Two-sided bounds on the π ionization energies of 3-hydroxyfuran

3-Hydroxyfuran, C₄H₄O₂, is the planar ring O–CH–C(OH)–CH–CH, numbered 1 to 5 in that order, with O6 on C3. The ring atoms lie on a circle in the yz plane, with z pointing from its centre to O1 and numbers increasing from +z towards +y, and outside bonds are radial (120° angles within substituents, O–H turned towards the next ring atom). It has O1–C2 = 1.35, C2–C3 = 1.38, C3–C4 = 1.44, C4–C5 = 1.38, C5–O1 = 1.34, C3–O6 = 1.34, C–H = 1.09 and O–H = 0.97 Å. Ĥ is the Coulomb Hamiltonian of 8 π electrons (36 more are frozen) in 6 orbitals: π₁² π₂² π₃² π₄² of Hartree–Fock (RHF) in cc-pVDZ, and the 2 virtual π combinations closest to the STO-3G space. Its rounded integrals define a finite-basis problem, not the continuum one. Energies are in eV, with totals counted from E(RHF) = −303.490 Eh. The Fock levels are π₁ −17.46 (52% on O1), π₂ −15.53 (71% on O6), π₃ −10.01 (47% on C4), π₄ −8.20 (45% on C2), π₅ 6.93 (37% on C5) and π₆ 9.81 (41% on C3). Percentages are uncertified weights of orbitals on atoms and, below, of vectors in excitations i → a of the RHF determinant (only the largest are listed).

ψ is the lowest of 105 ¹A′ states (in Cs). Bound the vertical ionization energies I₁ ≤ I₂ ≤ …, counted within each symmetry, to ²A″ states of C₄H₄O₂⁺ in the same orbitals, with trial spaces of up to n + 1 holes and n particles (1h, 2h1p, …) and sharp floors under higher levels. Bounds are rounded outwards. Widths are taken from the printed bounds; other table entries, intermediate steps and diagnostics use unrounded values.

As exceptions, the intervals for I + ε and comparisons between bounds come from the printed numbers. In the tables, the Ritz value θ₁ is an upper bound, and so is rounded up.

A converged Temple bound fixes ψ's energy at −1.3352. Counted from there, Ritz values θ_j are upper bounds on I_j. Let W be the Gram matrix of their residuals, with W₁₁ = σ₁². Let β_m be level m + 1, rounded down after an untimed diagonalization and proved by a Cholesky factorization, so that I_(m+1) ≥ β_m. If θ_m < β_m, the eigenvalues of the m×m matrix θ_j δ_jk − W_jk/√((β_m − θ_j)(β_m − θ_k)) are lower bounds on I₁ to I_m (Lehmann; Temple for m = 1).

²A″ has 210 states, beginning with 93% π₄ hole, 91% π₃ hole, 30% π₂ hole and 56% π₂ hole, and β₁ = 9.74, β₂ = 14.13 and β₃ = 14.85. The bare π₄ hole has θ = 8.196 + 1.335, and 31% of its variance is from 2h1p terms; its largest part is 14% π₃² π₄ → π₅². At 3h2p, θ₁ = 8.354, θ₂ = 9.783, W₁₁ = 1.120, W₂₂ = 1.531 and |W₁₂| = 0.1188. Temple gives I₁ ≥ 8.354 − 1.120/(9.74 − 8.354) ≈ 7.54. For m = 2 the diagonal is 8.354 − 1.120/5.776 = 8.16 and 9.783 − 1.531/4.347 = 9.43, and the coupling 0.1188/√(5.776×4.347) = 0.0237, so I₁ ≥ 8.15 and I₂ ≥ 9.43.
space | size | ms | θ₁ | σ₁ | I₁ ≥ (m = 1) | I₁ ≥ (m = 2) | I₁ ≥ (m = 3) | I₂ without β₁ | I₃ without β₂
1h | 4 | 0.7 | 9.54 | 5.00 | −111 | −0.02 | – | [4.21, 11.35] | ≤ 16.88
2h1p | 36 | 0.9 | 9.02 | 4.21 | −15.36 | 4.57 | – | [5.58, 10.64] | ≤ 15.07
3h2p | 120 | 2 | 8.36 | 1.06 | 7.54 | 8.15 | 6.68 | [9.43, 9.79] | [9.52, 14.27]
4h3p | 190 | 4 | 8.332 | 0.513 | 8.145 | 8.286 | 8.291 | [9.662, 9.755] | [13.07, 14.15]
At 2h1p, m = 2 is 5.5 times as tight as Temple. At 3h2p, m = 3 is 2.0 times looser than Temple.

The best bounds, including those from β, compare with Koopmans' theorem (ε is the Fock level, as rounded) as follows, for the distinct tabulated levels enclosed to within 2 eV:
state | largest part | I | width/I | Koopmans' −ε | I + ε
1 ²A″ | 93% π₄ hole | [8.291, 8.332] | 0.49% | 8.20 | [0.091, 0.132]
2 ²A″ | 91% π₃ hole | [9.74, 9.755] | 0.15% | 10.01 | [−0.270, −0.255]
3 ²A″ | 30% π₂ hole | [14.13, 14.15] | 0.14% | – | –